The size of the ground state of the Debye-screened Cornell potential for strangeonium, from energies alone

In the continuum in three dimensions, H = −2∇² + V(r), in GeV and GeV⁻¹, for two quarks of mass 0.5, with V(r) = −0.5e^(−0.2r)/r + (1 − e^(−0.2r)). Without its wavefunction, bound the ground state's kinetic energy ⟨T⟩, ⟨r²⟩, ⟨1/r⟩, the density at the origin, and the polarizability α, defined by the second-order shift −½αF² under a potential Fz. Each gap is relative to the middle of its interval.

Bounds are rounded outwards (lower ones down, upper ones up), and the least transition energy Δ is rounded down. Gaps and other percentages come from the printed numbers.

Validated node counts give 0.6598686 < E < 0.6598687 for the ground state, and put the lowest p level above 0.9171772. So every dipole transition costs at least Δ = 0.257308. The Thomas–Reiche–Kuhn sum Σ(Eₙ − E)|⟨n|z|0⟩|² = 2 then gives ⟨r²⟩ ≤ 6/Δ ≤ 23.319 and ⟨T⟩ ≥ 3Δ/4 ≥ 0.19298 (Bertlmann–Martin).

For any f, the ground-state energy E(δ) of H + δf is concave in δ, with slope ⟨f⟩ at 0. So ⟨f⟩ lies between (E(δ) − E)/δ and (E − E(−δ))/δ, which need only lower bounds on E(±δ) and the upper bound on E. A numerical wavefunction was used to choose the size of δ, but any δ gives valid bounds.

For f = T, which changes the mass:
δ | E(δ) above | lower | E(−δ) above | upper | gap
0.1 | 0.68193 | 0.220 | 0.63505 | 0.249 | 12%
0.02 | 0.6644835 | 0.2307 | 0.6551447 | 0.2362 | 2.4%
0.004 | 0.6608002 | 0.2328 | 0.6589327 | 0.2340 | 0.51%

For f = r², H − δf is unbounded below, which gives no upper bound:
δ | E(δ) above | lower
0.001 | 0.67990 | 20.0
0.0002 | 0.6640697 | 21.00
0.00004 | 0.6607182 | 21.237

For f = 1/r:
δ | E(δ) above | lower | E(−δ) above | upper | gap
0.1 | 0.69278 | 0.329 | 0.62547 | 0.344 | 4.5%
0.02 | 0.6665682 | 0.3349 | 0.6531100 | 0.3380 | 0.92%
0.004 | 0.6612132 | 0.33612 | 0.6585216 | 0.33678 | 0.20%

For f = V′ = 0.1(5 + r + 2r²)e^(−0.2r)/r²:
δ | E(δ) above | lower | E(−δ) above | upper | gap
0.1 | 0.67820 | 0.183 | 0.64040 | 0.195 | 6.3%
0.02 | 0.6636209 | 0.1876 | 0.6560712 | 0.1899 | 1.2%
0.004 | 0.6606226 | 0.18847 | 0.6591128 | 0.18898 | 0.27%

From ⟨T⟩ ≤ 0.234, Heisenberg's inequality gives ⟨r²⟩ ≥ 4.5/⟨T⟩ ≥ 19.230, and its Coulomb version gives ⟨1/r⟩ ≤ √(⟨T⟩/2) ≤ 0.34206. The first is exact for a Gaussian and the second for an exponential. At the uncertified true values, ⟨T⟩ ≈ 0.23343, ⟨r²⟩ ≈ 21.300 and ⟨1/r⟩ ≈ 0.33645, these two inequalities miss by 9.5% and 1.5%, while the sum rule misses ⟨r²⟩ by 9.5% and ⟨T⟩ by 17%.

Altogether 21.237 ≤ ⟨r²⟩ ≤ 23.319. Since α = 2Σ|⟨n|z|0⟩|²/(Eₙ − E), Cauchy–Schwarz with the sum rule gives α ≥ ⟨r²⟩²/9 ≥ 50 (Kirkwood), and replacing each denominator by Δ gives α ≤ 2⟨r²⟩/(3Δ) ≤ 61. By Schwinger's identity, |ψ(0)|² = ⟨V′⟩/(8π) is between 0.007498 and 0.007520.

The same steps for other parameters, each with its own small δ:
- V = −0.5e^(−0.1r)/r + 2(1 − e^(−0.1r)) has Δ = 0.39468 and 0.2960 ≤ ⟨T⟩ ≤ 0.3242, so 13.88 ≤ ⟨r²⟩ ≤ 15.21, which miss the uncertified 14.680 by 5.4% and 3.6%. Concavity gives ⟨r²⟩ ≥ 14.65, so 23.8 ≤ α ≤ 25.7.
- V = −0.5e^(−0.4r)/r + 0.5(1 − e^(−0.4r)) has Δ = 0.0097223 and 0.007291 ≤ ⟨T⟩ ≤ 0.05428, so 82.90 ≤ ⟨r²⟩ ≤ 617.2, which miss the uncertified 165.80 by 50% and 272%. Concavity gives ⟨r²⟩ ≥ 164.7, so 3014 ≤ α ≤ 42322.